Zero-point energy of HCuF⁻ with the exact kinetic energy

In HCuF⁻, let ρ₁ and ρ₂ be the vectors from the central Cu to H and F, in units of 1.508 and 1.853 Å, and θ the angle between them. Put uᵢ = 1/|ρᵢ|, zᵢ = 1 − uᵢ and d = cos θ + 1. With the commonest isotopes and the centre of mass removed, in cm⁻¹,

H = −7.355∇₁² − 0.2584∇₂² − (0.3432∇₁ + 0.2793∇₂)² + V₁ + V₂ + (7.355u₁² + 0.2584u₂²)(1950d + 190d²) + W,
V₁ = 104000z₁² − 26000z₁³ + 10000z₁⁶,
V₂ = 177000z₂² − 313000z₂³ + 30000000z₂⁶,
W = 8300z₁z₂.

The potential was fitted to B3LYP/def2-TZVPPD gradients near equilibrium, except for the sixth powers, which were added to keep each Vᵢ above most of its quadratic term. The rounded numbers define H. Bound the lowest of its levels E₀ ≤ E₁ ≤ … with zero angular momentum. All claims are about this model, not about experiment.

Bounds, including any figure marked "at least", are rounded outwards (lower ones down, upper ones up), and the coefficients of inequalities in the safe direction. Gaps and percentages come from the printed bounds.

Three steps lead to a solvable operator below H. The term with the sum of gradients is the central Cu atom's kinetic energy, which is nonnegative and is dropped. By Sturm's theorem V₁ ≥ 87000z₁² and V₂ ≥ 144000z₂². And completing squares, 8300z₁z₂ ≥ −1580z₁² − 11000z₂².

At zero angular momentum ψ depends only on the lengths ρᵢ and on c = cos θ, and on ρ₁ρ₂ψ each −∇ᵢ² acts as −∂²/∂ρᵢ² + uᵢ²L², with L² = −∂_c(1 − c²)∂_c. What is left therefore separates, since both bonds see the same angular operator L² + 1950d + 190d². Its lowest levels λ are at least 62.04 and 186.51, as found in Legendre polynomials with the potential among high degrees replaced by its minimum.

Each bond is then a Kratzer problem k(−∂²/∂ρ² + λu²) + Dz², with levels D(1 − g/n²) for g = D/k and n = v + ½ + √(g + λ + ¼), v = 0, 1, …. For Cu–H, k = 7.355 and D = 87000 − 1580 = 85420, so g ≈ 11613.9 and the lowest has n − √g ≈ 0.788615 and an energy of at least 1236.57. For Cu–F, k = 0.2584 and D = 144000 − 11000 = 133000, so g ≈ 514706 and the lowest has n − √g ≈ 0.543411 and an energy of at least 201.25. Adding the two bonds' energies at the same λ, for quanta (v₁, v₂, angular), gives E₀ ≥ 1437.82 from (0, 0, 0), E₁ ≥ 1806.97 from (0, 1, 0), E₂ ≥ 2174.59 from (0, 2, 0) and E₃ ≥ 2353.78 from (0, 0, 1) (100 ms).

That bound on E₀ is 156.1 under the best upper bound below, or 9.8% of E₀. In the best trial state below (uncertified), the central atom's kinetic energy accounts for 45.4 of it, the lowered stretching curves for 92.0 and the cross terms for 14.3; the other 4.4 is gained by relaxing the state.

Now take ρ₁^118.7 exp(−118ρ₁) ρ₂^726.4 exp(−725ρ₂) (1 − cos θ)^60 times a polynomial in ρ₁, ρ₂ and cos θ. All integrals are rational multiples of its norm (2.6 s). The Ritz energy ε is an upper bound, and with E₁ ≥ 1806.97 and the variance σ², Temple's lower bound is ε − σ²/(1806.97 − ε), provided that the denominator is positive.

degree | functions | ε | σ² | Temple's bound | gap/E₀
0 | 1 | 1595 | 2310 | 1584 | 0.69%
2 | 10 | 1594.1 | 476.1 | 1591.8 | 0.14%
4 | 35 | 1593.898 | 3.825 | 1593.880 | 0.0011%
6 | 84 | 1593.89724 | 0.02903 | 1593.89709 | 9.4×10⁻⁶%
8 | 165 | 1593.89723 | 0.0004257 | 1593.89722 | 6.3×10⁻⁷%

So 1593.89722 ≤ E₀ ≤ 1593.89723 for HCuF⁻. The harmonic frequencies of this H are 1762.5, 487.4, 487.4 and 487.1, and half their sum, 1612.2, is too high by at least 18. The best state has ⟨z₁⟩ = 0.0143, ⟨z₂⟩ = 0.00299 and ⟨d⟩ = 0.016, uncertified.

Gaps and ratios use the printed bounds unless stated. Intermediate decimals and uncertified values are each rounded from full precision. The final lower bound is the row of degree 8.